Sums of squares for the gap of a qubit chain with a matrix-product ground state

On an infinite chain with the states |0⟩, |1⟩, Ω has amplitudes ⋯A(s₁)A(s₂)⋯, where
A(0) = [[1,−1], [2,1]]
A(1) = [[2,2], [1,−1]]
In H = Σhᵢ, each h projects 3 adjacent sites on the kernel of their density matrix in Ω. Bound the bulk gap Δ.

All bounds are rounded outwards (lower ones down, upper ones up). The percentage width comes from the printed bounds, as does the percentage after “at least”, which is rounded down.

The entries of A(s₁)A(s₂)A(s₃) give the 3-site states that occur in Ω:
(1,1): −5|000⟩ − 4|001⟩ + 7|010⟩ + 5|011⟩ + 6|100⟩ + 12|101⟩ + 10|110⟩ + 14|111⟩
(1,2): −|000⟩ + 2|010⟩ − |011⟩ − 6|100⟩ + 12|101⟩ − 4|110⟩ + 10|111⟩
(2,1): 2|000⟩ + 7|001⟩ + 11|010⟩ + 13|011⟩ − 5|100⟩ − 4|101⟩ + 7|110⟩ + 5|111⟩
(2,2): −5|000⟩ + 9|001⟩ − 2|010⟩ + 7|011⟩ − |100⟩ + 2|110⟩ − |111⟩
They span 4 of 8 dimensions. Products of length 2 span all 2×2 matrices and 3 sites have exactly 4 zero-energy states. So on any longer stretch those differ only by their end indices, and Ω is the infinite chain's only one. The range of h is the orthogonal complement, spanned by these vectors:
|001⟩ − 2|011⟩ − |100⟩ + 2|110⟩
|000⟩ + 2|001⟩ − |011⟩ + 2|100⟩ − |101⟩ − |110⟩ + 2|111⟩
3|000⟩ − 3|001⟩ − 8|010⟩ + 3|011⟩ − 3|100⟩ − 2|101⟩ + 3|110⟩ + 4|111⟩
10|000⟩ + 2|001⟩ − 4|010⟩ + 2|011⟩ + |100⟩ + 6|101⟩ + 4|110⟩ − 3|111⟩

The transfer map E(X) = ΣA(s)XA(s)ᵀ is [[5,3,3,5], [4,−1,0,−3], [4,0,−1,−3], [5,1,1,2]] on X₁₁,X₁₂,X₂₁,X₂₂. From (x + 1)(x³ − 6x² − 40x + 53) = 0 its top eigenvalue is λ = 9.594, with left eigenvector L = [[1,0.3214], [0.3214,0.4045]] and right R = [[1,0.1779], [0.1779,0.7053]]. The next in modulus is −4.755, so the correlation length is 1.42.

One site has density matrix [[0.317,0.265], [0.265,0.683]]. A single mode Σₓe^(ikx)(Oₓ − ⟨O⟩)Ω is orthogonal to Ω, so Δ is at most its energy f/S, where f and S are the Fourier sums over all x of ⟨O₀†HOₓ⟩ and of the connected Cₓ = ⟨O₀†Oₓ⟩. Cₓ and S come from unrounded values. Leaving out each O that repeats a bound:
O | ⟨O⟩ | C₀, C₁, C₂ | f | k | S | Δ ≤
|0⟩⟨0| | 0.317 | 0.217, −0.0365, 0.0496 | 0.3103 + 0.1012 cos k + 0.02975 cos 2k | π | 0.4728 | 0.506
|0⟩⟨1| | 0.265 | 0.613, 0.0326, 0.0185 | 0.8127 + 0.4903 cos k + 0.01921 cos 2k | π | 0.6297 | 0.543
|1⟩⟨0| | 0.265 | 0.247, 0.0326, 0.0185 | 0.501 + 0.234 cos k − 0.00729 cos 2k | π | 0.264 | 0.984
Optimizing a plane wave of one tensor B that replaces the A's on 1, 2, 3, 4, 5, 6 sites (4, 8, 16, 32, 64, 128 parameters, 0.1 s) gives Δ ≤ 0.18638, 0.18571, 0.18569, 0.18569, 0.18569, 0.18569 at k = π.

A short certificate, checked exactly, is M = 0.25{h₁,h₂} + 0.53{h₂,h₃} + 0.22{h₃,h₄} + 0.5{h₁,h₃} + 0.5{h₂,h₄} + {h₁,h₄} + 0.11h₁ + 0.33h₂ + 0.33h₃ + 0.1h₄ ≥ 0, with h² = h. The anticommutators have total weight 1 at each distance up to 3, as in H², and farther terms commute and have products ≥ 0. So the translates of M add up to at most H² − 0.13H, and Δ ≥ 0.13.

Lower bounds. Let εₘ be the least nonzero level of m consecutive terms with open ends. Terms more than 2 apart commute, so their products are ≥ 0, and ‖h‖ ≤ 1. Squaring the block and adding its translates, as Knabe did, then gives Δ ≥ (mεₘ − 2²)/(m − 2), which no length below makes positive. More flexibly, a semidefinite program makes Σᵢⱼhᵢhⱼ/(m − |i − j|) − γΣhᵢ/m + Y⊗1 − 1⊗Y ≥ 0 on the block, where Y acts on the excited states of m − 1 terms, within each class of strings that they connect. Over all translates Y cancels and only distant products are missing, so H² ≥ γH and Δ ≥ γ.
m | largest matrix | εₘ ≥ | unknowns in Y | γ | seconds
3 | 32 | 0.3238 | 78 | 0.1789 | 0.04
4 | 64 | 0.2794 | 406 | 0.18517 | 0.1
5 | 128 | 0.2560 | 1830 | 0.18557 | 2
6 | 256 | 0.2390 | – | not run | 0.03
7 | 512 | 0.2282 | – | not run | 0.2

What mattered at m = 5. Each version of that inequality is limited by a worst block state (uncertified), whose products at distance 0, 1, … add up to about the best γ, in units of its energy. With Y = 0 it has 12, 25, 26, 25, 12% of its energy on successive terms, whereas Y forces equal shares.
version | products by distance | γ
Y = 0 | 1.0000, −0.9154, −0.0162, 0.0023, 0.0001 | 0.0707
no products beyond distance 2 | 1.000, −0.799, −0.019 | 0.1825
full | 1.000, −0.798, −0.019, 0.002, ≈0 | 0.18557

So 0.18557 ≤ Δ ≤ 0.18569, a width of 0.065% of the upper bound. The level ε₇ exceeds Δ by at least 22%. A ring of 14 sites has gap 0.18569 (uncertified).